Bazley's bounds for two anyons with statistics parameter 1/3 in a trap, with dipolar repulsion

Two anyons in a plane gain the phase exp(iπα), α = 1/3, on exchange, and their wavefunction vanishes at contact. They have H = ½(p₁² + p₂² + r₁² + r₂²) + V in oscillator units, with V = 8/r³ at distance r. E is the lowest level with relative angular momentum α and an unexcited centre of mass.

Bounds are rounded outwards (lower ones down, upper ones up). Gaps come from the printed numbers.

Write the state as f(r) times the free r^(1/3) exp(−r²/4). On f, H = 7/3 + K + V, and means ⟨…⟩ have the weight r^(5/3) exp(−r²/2). Here Krᵏ = k rᵏ − k(k + 2/3) rᵏ⁻², so Kr² = −16/3 + 2r² and Kr⁴ = −(56/3)r² + 4r⁴. ⟨Krᵏ⟩ = 0 and ⟨r⟩ = μ = √2 Γ(11/6)/Γ(4/3) ≈ 1.489719 give ⟨r²⟩ = 8/3, ⟨r³⟩ = (11/3)μ, ⟨r⁴⟩ = 112/9, ⟨r⁵⟩ = (187/9)μ, ⟨r⁶⟩ = 2240/27, ⟨r⁷⟩ = (4301/27)μ, ⟨r⁸⟩ = 58240/81, ⟨r⁹⟩ = (124729/81)μ and ⟨r¹¹⟩ = (4365515/243)μ.

K has eigenfunctions f₀ = 1, f₁ = 1 − (3/8)r² and f₂ = 1 − (3/4)r² + (9/112)r⁴, at 0, 2 and 4, and ⟨f₁²⟩ = ⟨1 − (3/4)r² + (9/64)r⁴⟩ = 1 − 2 + 7/4 = 3/4 and ⟨f₂²⟩ = ⟨1 − (3/2)r² + (81/112)r⁴ − (27/224)r⁶ + (81/12544)r⁸⟩ = 1 − 4 + 9 − 10 + 65/14 = 9/14. If P projects on the first n, Schwarz's inequality gives Bazley's V ≥ P(PV⁻¹P)⁻¹P. K plus this smaller operator is an n × n matrix with all other levels untouched, so its levels are lower bounds. V⁻¹ = r³/8 needs
⟨f₀|r³|f₀⟩ = ⟨r³⟩ = (11/3)μ
⟨f₀|r³|f₁⟩ = ⟨r³ − (3/8)r⁵⟩ = (11/3)μ − (187/24)μ = −(33/8)μ
⟨f₁|r³|f₁⟩ = ⟨r³ − (3/4)r⁵ + (9/64)r⁷⟩ = (11/3)μ − (187/12)μ + (4301/192)μ = (671/64)μ
⟨f₀|r³|f₂⟩ = ⟨r³ − (3/4)r⁵ + (9/112)r⁷⟩ = (11/3)μ − (187/12)μ + (4301/336)μ = (99/112)μ
⟨f₁|r³|f₂⟩ = ⟨r³ − (9/8)r⁵ + (81/224)r⁷ − (27/896)r⁹⟩ = (11/3)μ − (187/8)μ + (12903/224)μ − (124729/2688)μ = −(1089/128)μ
⟨f₂|r³|f₂⟩ = ⟨r³ − (3/2)r⁵ + (81/112)r⁷ − (27/224)r⁹ + (81/12544)r¹¹⟩ = (11/3)μ − (187/6)μ + (12903/112)μ − (124729/672)μ + (623645/5376)μ = (32439/1792)μ.
Normalized, V⁻¹ ≈ [[0.6828, −0.8870, 0.2053], [−0.8870, 2.603, −2.282], [0.2053, −2.282, 5.244]], which is inverted before rounding.
n = 1 gives the level 8/((11/3)μ) ≈ 1.465 < 2, so E − 7/3 ≥ 1.464.
For n = 2, inverting and adding K gives [[2.628, 0.895], [0.895, 2.689]], with lowest eigenvalue 2.6585 − √(0.0305² + 0.895²) ≈ 1.763 < 4, so E − 7/3 ≥ 1.762.
For n = 3, inverting and adding K gives [[3.576, 1.771, 0.631], [1.771, 3.498, 0.583], [0.631, 0.583, 4.420]], with lowest eigenvalue 1.765 < 6, so E − 7/3 ≥ 1.765.

Against the weight's r^(5/3), ⟨r⁻³⟩ diverges, so first-order theory gives no upper bound. Here are the bounds on E − 7/3, with gaps relative to V's shift of this level, about 1.77.
n | lower | below the final upper bound
1 | 1.464 | 17%
2 | 1.7625 | 0.48%
4 | 1.7652 | 0.33%
8 | 1.7680 | 0.17%
16 | 1.77034 | 0.036%
32 | 1.770916 | 0.0030%
The last step divides the gap by 0.036/0.0030 ≈ 12. Inner projections and Rayleigh–Ritz on 24 powers of r, odd ones included and the trial ones starting at r (0.27 s), give 1.7709686721 ≤ E − 7/3 ≤ 1.7709686796. Altogether 4.1043020054 ≤ E ≤ 4.1043020130.